Order of two Bloch levels at Γ in a base-centred orthorhombic lattice with space group Ama2

A particle in the infinite continuum has H = −∇² + V, with

V = 0.3 C₁ + 0.3 C₂ + 0.2 C₃
C₁ = cos y sin z
C₂ = sin x sin y cos z
C₃ = sin x sin 2y

The coordinates are the phases bᵢ·r of the conventional cell's reciprocal basis, so ∇² = ∂x² + 0.75∂y² + 1.25∂z², with energies in units of ħ²b₁²/2m. Reciprocal vectors G = (h, j, l) have integer entries with j + l even, and |G|² = h² + 0.75j² + 1.25l².

At Bloch vector k = (0, 0, 0), sector A is odd under (x, y, z) → (−x, −y, z) and (x + π, −y, z). Sector B is even under (−x, −y, z), and odd under (x + π, −y, z). Bound their lowest levels, E_A and E_B, and Δ = E_B − E_A.

Bounds and percentage ranges are rounded outwards (lower limits down, upper ones up). Percentages and bounds on Δ come from the printed numbers.

Term by term V ≥ −(0.3×1 + 0.3×1 + 0.2×1) = −0.8, and subdividing the cell proves V ≥ v = −0.501.

Sector A has symmetrized waves of kinetic energy 1, 2, 2, …, of which twelve are needed.

function | kinetic energy t | mean square
f₁ = sin x | 1 | 1/2
f₂ = sin y cos z | 2 | 1/4
f₃ = sin x cos y sin z | 3 | 1/8
f₄ = sin x cos y cos z | 3 | 1/8
f₅ = sin 2y | 3 | 1/2
f₆ = sin x cos 2y | 4 | 1/4
f₇ = cos 2x sin y cos z | 6 | 1/8
f₈ = sin x cos 2z | 6 | 1/4
f₉ = cos 2x sin 2y | 7 | 1/4
f₁₀ = sin 2y sin 2z | 8 | 1/4
f₁₁ = sin x cos 3y cos z | 9 | 1/8
f₁₂ = sin x cos 2y cos 2z | 9 | 1/8

C₁f₁ = f₃
C₂f₁ = (1/2) f₂ − (1/2) f₇
C₃f₁ = (1/2) f₅ − (1/2) f₉
Vf₁ = 0.15 f₂ + 0.3 f₃ + 0.1 f₅ − 0.15 f₇ − 0.1 f₉
C₁f₂ = (1/4) f₁₀
C₂f₂ = (1/4) f₁ − (1/4) f₆ + (1/4) f₈ − (1/4) f₁₂
C₃f₂ = (1/2) f₄ − (1/2) f₁₁
Vf₂ = 0.075 f₁ + 0.1 f₄ − 0.075 f₆ + 0.075 f₈ + 0.075 f₁₀ − 0.1 f₁₁ − 0.075 f₁₂

So f₁ has energy θ = 1, and squared couplings (after normalization) w₂ = 0.15²/2 = 0.01125, w₃ = 0.3²/4 = 0.0225, w₅ = 0.1² = 0.01, w₇ = 0.15²/4 = 0.005625 and w₉ = 0.1²/2 = 0.005. Orthogonal to f₁ and f₂, H ≥ t + v ≥ 2 − 0.501 = 1.499. So E = 0.9656 is a lower bound if the Schur complement of H − E on f₁ and f₂ is nonnegative. Each other function lowers that by at most the product of its couplings over t + v − E, which leaves 1/2 × [[a, b], [b, c]], with
a = 0.0344 − 0.0325/1.5334 − 0.005625/4.5334 − 0.005/5.5334 ≥ 0.01106
c = 0.5172 − 0.0025/1.5334 − 0.0028125/2.5334 − 0.0028125/4.5334 − 0.0028125/6.5334 − (1/256)/7.5334 ≥ 0.51289
b = 0.075
As a > 0 and ac ≥ b², E_A ≥ 0.9656. From above, f₁ + u f₂ has energy (1 + 0.15 u + u²)/(1 + 0.5 u²), and u = −0.15 gives E_A ≤ 0.9889.

Sector B starts at t = 1, 3, 3, …, of which ten are needed.

function | t | mean square
g₁ = cos x | 1 | 1/2
g₂ = cos x cos y sin z | 3 | 1/8
g₃ = cos x cos 2y | 4 | 1/4
g₄ = sin 2x sin y cos z | 6 | 1/8
g₅ = sin 2x sin y sin z | 6 | 1/8
g₆ = cos x cos 2z | 6 | 1/4
g₇ = sin 2x sin 2y | 7 | 1/4
g₈ = cos x cos 2y cos 2z | 9 | 1/8
g₉ = sin 2x sin 3y sin z | 12 | 1/8
g₁₀ = sin 2x sin 2y sin 2z | 12 | 1/8

C₁g₁ = g₂
C₂g₁ = (1/2) g₄
C₃g₁ = (1/2) g₇
Vg₁ = 0.3 g₂ + 0.15 g₄ + 0.1 g₇
C₁g₂ = (1/4) g₁ + (1/4) g₃ − (1/4) g₆ − (1/4) g₈
C₂g₂ = (1/8) g₁₀
C₃g₂ = (1/4) g₅ + (1/4) g₉
Vg₂ = 0.075 g₁ + 0.075 g₃ + 0.05 g₅ − 0.075 g₆ − 0.075 g₈ + 0.05 g₉ + 0.0375 g₁₀

Here θ = 1, and w₂ = 0.3²/4 = 0.0225, w₄ = 0.15²/4 = 0.005625 and w₇ = 0.1²/2 = 0.005. Keeping g₁ and g₂, with E = 0.9866 below 3 − 0.501:
a = 0.0134 − 0.005625/4.5124 − 0.005/5.5124 ≥ 0.01124
c = 0.50335 − 0.0028125/2.5124 − 0.0034375/4.5124 − (9/6400)/7.5124 − (1/1024)/10.5124 ≥ 0.50118
b = 0.075
As a > 0 and ac ≥ b², E_B ≥ 0.9866. From above, g₁ + u g₂ has energy (1 + 0.15 u + 0.75 u²)/(1 + 0.25 u²), and u = −0.15 gives E_B ≤ 0.9889.

So far −0.0023 ≤ Δ ≤ 0.0233, which leaves the order open. Now let P project on a sector's n functions of least kinetic energy, listed above or not. Ritz's upper bound ignores the rest. Schur's lower bound keeps the couplings to them, but lowers V to −0.501 among them. Aronszajn's lowers W = V + 0.501 ≥ 0 to WP(PWP)⁻¹PW, and also bounds the second level, which Temple's inequality needs.

sector | n | Ritz (upper) | Schur | Aronszajn | Temple | (upper − best lower)/splitting | time
A | 1 | 1.000 | 0.956 | 0.959 | 0.891 | 256% | 4 ms
A | 3 | 0.989 | 0.965 | 0.966 | 0.945 | 144% | 4 ms
A | 7 | 0.9729 | 0.9706 | 0.9706 | 0.9618 | 14% | 5 ms
A | 16 | 0.970880 | 0.970835 | 0.970835 | 0.970531 | 0.28% | 6 ms
A | 36 | 0.97083816 | 0.97083797 | 0.97083797 | 0.97083527 | 0.0012% | 8 ms
B | 1 | 1.000 | 0.983 | 0.983 | 0.977 | 106% | 4 ms
B | 3 | 0.9889 | 0.9866 | 0.9866 | 0.9834 | 14% | 4 ms
B | 8 | 0.98767 | 0.98675 | 0.98676 | 0.98514 | 5.7% | 4 ms
B | 21 | 0.98682785 | 0.98682759 | 0.98682759 | 0.98682605 | 0.0016% | 6 ms

Hence 0.01598943 ≤ Δ ≤ 0.01598988, and A is lower. Among all the levels at this k (uncertified), E_A is band 2 and E_B is band 3.

First-order perturbation theory gives Δ = 0, missing the splitting. Second order gives 1 − 0.01125/1 − 0.0325/2 − 0.005625/5 − 0.005/6 ≈ 0.9705417 for A, which is provably too low, by about 1.9% of |Δ|. For B it gives 1 − 0.0225/2 − 0.005625/5 − 0.005/6 ≈ 0.9867917, which is provably too low, by 0.22% to 0.23% of |Δ|.

Against E_A ≈ 0.970838, at n = 7 the Ritz value, 0.972848, is 0.002010 too high and the Schur bound, 0.970646, is 0.000192 too low. The omitted part of the state has mean kinetic energy 6.4 and mean potential −0.03 (uncertified), where the bound assumes −0.501. Giving every omitted function the least of their kinetic energies, 6, makes the Schur bound 0.970406, which multiplies its error by 2.3. Using the floor −0.8 instead makes the Schur bound 0.970505, which multiplies its error by 1.7.